Spin conditions in density-matrix bounds: BeC, (6e, 8o)

The bond length is set to 1.68 Å. H is the Coulomb Hamiltonian of 6 electrons in the 8 natural orbitals of a CASSCF/cc-pVDZ solution, averaged equally over ³A₂ and ¹A₂, with 2 inner orbitals (2 a₁) kept full. This finite model is defined by its integrals in double precision, and its lower bounds say nothing about the continuum.

Orbitals (C2v labels; main atomic weights):
1 (a₁): σ; C 2s 76%, Be 2s 14%
2 (a₁): σ; C 2p 40%, Be 2s 39%
3 (b₁), 4 (b₂): C 2pπ
5 (a₁): σ*; C 2p 44%, Be 2s 34%
6 (b₁), 7 (b₂): π*; Be 2p 80%, C 2p 12%
8 (a₁): σ*; Be 2p 65%, Be 2s 11%

The determinant Φ with occupations |22110000⟩ and unpaired spins up lies at −52.2483 hartree. E is H's lowest triplet eigenvalue, in millihartree (mEh) from there, and −E will be called the correlation energy. How much does each way of imposing the spin tighten the lower bound, and can the bounds order the triplet and the singlet of this H?

Energy bounds are rounded outwards (lower ones down, upper ones up). The gaps and percentages that follow come from the printed numbers.

⟨H⟩ is linear in the one- and two-electron density matrices (the moments), so its minimum under conditions that every state obeys is a lower bound, here certified in interval arithmetic. The minimizing moments are called the optimum. With annihilators a, occupations n = a†a and their total N, ⟨B†B⟩ ≥ 0 for any linear combination B of monomials aa (D), a†a† (Q) or a†a (G). For aaa (T1) or a†aa (T2), the three-electron terms cancel in ⟨B†B + BB†⟩ ≥ 0. T2′ is ⟨B†B + CC†⟩ ≥ 0, where C is of type a†aa and B adds single annihilators to it.

Full CI (384 ³A₂ functions) gives a state Ψ with the leading weights |22110000⟩ 0.705, |20112000⟩ 0.132, |21111000⟩ 0.104, |21011100⟩ 0.010, |21101010⟩ 0.010, |11210100⟩ 0.0035 and occupations 1.971, 1.574, 0.983, 0.983, 0.412, 0.030, 0.030, 0.017. Ψ proves E ≤ −130.696 and is numerically exact, so a lower bound's gap to that is its own slack. The lowest singlet (¹A₁, led by |22200000⟩ 0.403, |22020000⟩ 0.403) is at most −80.483, the lowest quintet (⁵A₂, led by |21111000⟩ 0.958, |21001110⟩ 0.0045) is at most −120.9 and the lowest septet (⁷B₂, led by |11111100⟩ 0.954, |11101110⟩ 0.035) is at most 303.5.

With only ⟨X(N − 6)⟩ = 0, for X = 1 or a†a, every spin is admitted. ⟨X(S_z − 1)⟩ = 0 admits every S ≥ 1. ⟨S²⟩ = 2 on spin-averaged moments admits mixtures, such as 2/3 singlet and 1/3 quintet (2/3×0 + 1/3×6 = 2). Those trial states give 2/3×(−80.483) + 1/3×(−120.9) ≈ −94.0, which is above E, so this mixture does no harm. One can also fix ⟨S²⟩ together with any S_z of the triplet. In the top component, S_z = 1, which is Ψ's and has 4 ↑ and 2 ↓ electrons, ⟨S₋S₊⟩ = 2 − 1×2 = 0, so ⟨XS₊⟩ = 0 as well.

Lower bounds on E, with gaps over the correlation energy:
imposed | moments | DQG | DQG+T1 | DQG+T1+T2′ | seconds | ⟨S²⟩ at DQG
no spin | 352 | −169.1 (29%) | −159.8 (22%) | −135.20 (3.4%) | 0.09/0.2/1.4 | 2.44
S², averaged | 352 | −168.4 (29%) | −159.6 (22%) | −134.57 (3.0%) | 0.09/0.2/1.3 | 2.00
S_z = 1 alone | 876 | −153.0 (17%) | −145.10 (11%) | −132.695 (1.5%) | 0.5/0.9/7.5 | 2.94
S², S_z = 0 | 876 | −166.6 (27%) | −157.1 (20%) | −133.93 (2.5%) | 0.5/1.0/7.0 | 2.00
S², S_z = 1, S₊ | 876 | −149.27 (14%) | −142.87 (9.3%) | −131.797 (0.84%) | 0.5/1/7.2 | 2.00

The top component closes 51% of the averaged DQG gap.

With S_z = 1 alone, the DQG optimum breaks ⟨XS₊⟩ = 0 for X = a†₄↓a₄↑.
term of XS₊ | Ψ | that optimum
a†₁↑a†₄↓a₄↑a₁↓ | 0.000 | 0.001
a†₂↑a†₄↓a₄↑a₂↓ | −0.020 | 0.043
a†₃↑a†₄↓a₄↑a₃↓ | 0.026 | 0.110
n₄↓ − n₄↑n₄↓ | 0.027 | 0.119
a†₄↓a†₅↑a₅↓a₄↑ | −0.032 | 0.041
a†₄↓a†₆↑a₆↓a₄↑ | 0.000 | 0.000
a†₄↓a†₇↑a₇↓a₄↑ | 0.000 | −0.004
a†₄↓a†₈↑a₈↓a₄↑ | −0.001 | −0.001
sum | 0.000 | 0.309

Even in the top component, the DQG optimum violates T1, for example on orbitals 1 [σ], 4 [C 2pπ] and 7 [π*]. For B = a₇↑a₄↑a₁↓ (braces are anticommutators), {B†, B} = n₁↓n₄↑n₇↑ + (1−n₁↓)(1−n₄↑)(1−n₇↑) = 1 − n₁↓ − n₄↑ − n₇↑ + n₁↓n₄↑ + n₁↓n₇↑ + n₄↑n₇↑ has the mean 0.004 in Ψ, but −0.006 in that optimum. Alone, this inequality gives E ≥ −149.22, closing 0.3% of the gap.

There too, the DQG optimum violates T2, for example on orbitals 3 [C 2pπ] and 6, 7 [π*]. For B = a†₇↑a₆↑a₃↑, {B†, B} = n₃↑n₆↑(1−n₇↑) + (1−n₃↑)(1−n₆↑)n₇↑ = n₇↑ + n₃↑n₆↑ − n₃↑n₇↑ − n₆↑n₇↑ has the mean 0.006 in Ψ, but −0.004 in that optimum. Alone, this inequality gives E ≥ −149.23, closing 0.2% of the gap.

With averaged moments, the DQG optimum violates T1, for example on orbitals 2 [σ], 4 [C 2pπ] and 5 [σ*]. Take B₁ = a₄↑a₂↓a₂↑, B₂ = a₅↓a₄↑a₂↑ and B₃ = a₅↑a₄↓a₂↑.
rounded mean of | averaged Ψ | DQG
{B₁†, B₁} = n₂↑n₂↓n₄↑ + (1−n₂↑)(1−n₂↓)(1−n₄↑) = 1 − n₂↑ − n₂↓ − n₄↑ + n₂↑n₂↓ + n₂↑n₄↑ + n₂↓n₄↑ | 0.429 | 0.462
{B₂†, B₂} = n₂↑n₄↑n₅↓ + (1−n₂↑)(1−n₄↑)(1−n₅↓) | 0.041 | 0.020
{B₃†, B₃} = n₂↑n₄↓n₅↑ + (1−n₂↑)(1−n₄↓)(1−n₅↑) | 0.059 | 0.019
{B₁†, B₂} = −[n₂↑n₄↑ − (1−n₂↑)(1−n₄↑)]a†₂↓a₅↓ = (1 − n₂↑ − n₄↑)a†₂↓a₅↓ | 0.091 | 0.081
{B₁†, B₃} = [n₂↑ + (1−n₂↑)]a†₂↓a†₄↑a₅↑a₄↓ = a†₂↓a†₄↑a₅↑a₄↓ | −0.129 | −0.100
{B₂†, B₃} = [n₂↑ + (1−n₂↑)]a†₄↑a†₅↓a₅↑a₄↓ = a†₄↑a†₅↓a₅↑a₄↓ | −0.027 | 0.020
For B = B₁ − 2B₂ + 2B₃, the last column gives ⟨B†B + BB†⟩ = 0.462 + 4×0.020 + 4×0.019 − 4×0.081 − 4×0.100 − 8×0.020 = −0.266, against 0.165 in the averaged Ψ.

The singlet is bounded with averaged moments and ⟨S²⟩ = 0. With the top component's bounds and the two trial energies, that encloses its height above the triplet.
conditions | singlet ≥ | at least | at most
DQG | −120.9 | −120.9 − (−130.696) = 9.796 | −80.483 − (−149.27) = 68.787
DQG+T1 | −112.4 | −112.4 − (−130.696) = 18.296 | −80.483 − (−142.87) = 62.387
DQG+T1+T2′ | −85.76 | −85.76 − (−130.696) = 44.936 | −80.483 − (−131.797) = 51.314
DQG proves that the triplet is the lower of the two in these orbitals, and the last rung pins the splitting to a width of 6.378, or 13% of the trial energies' difference.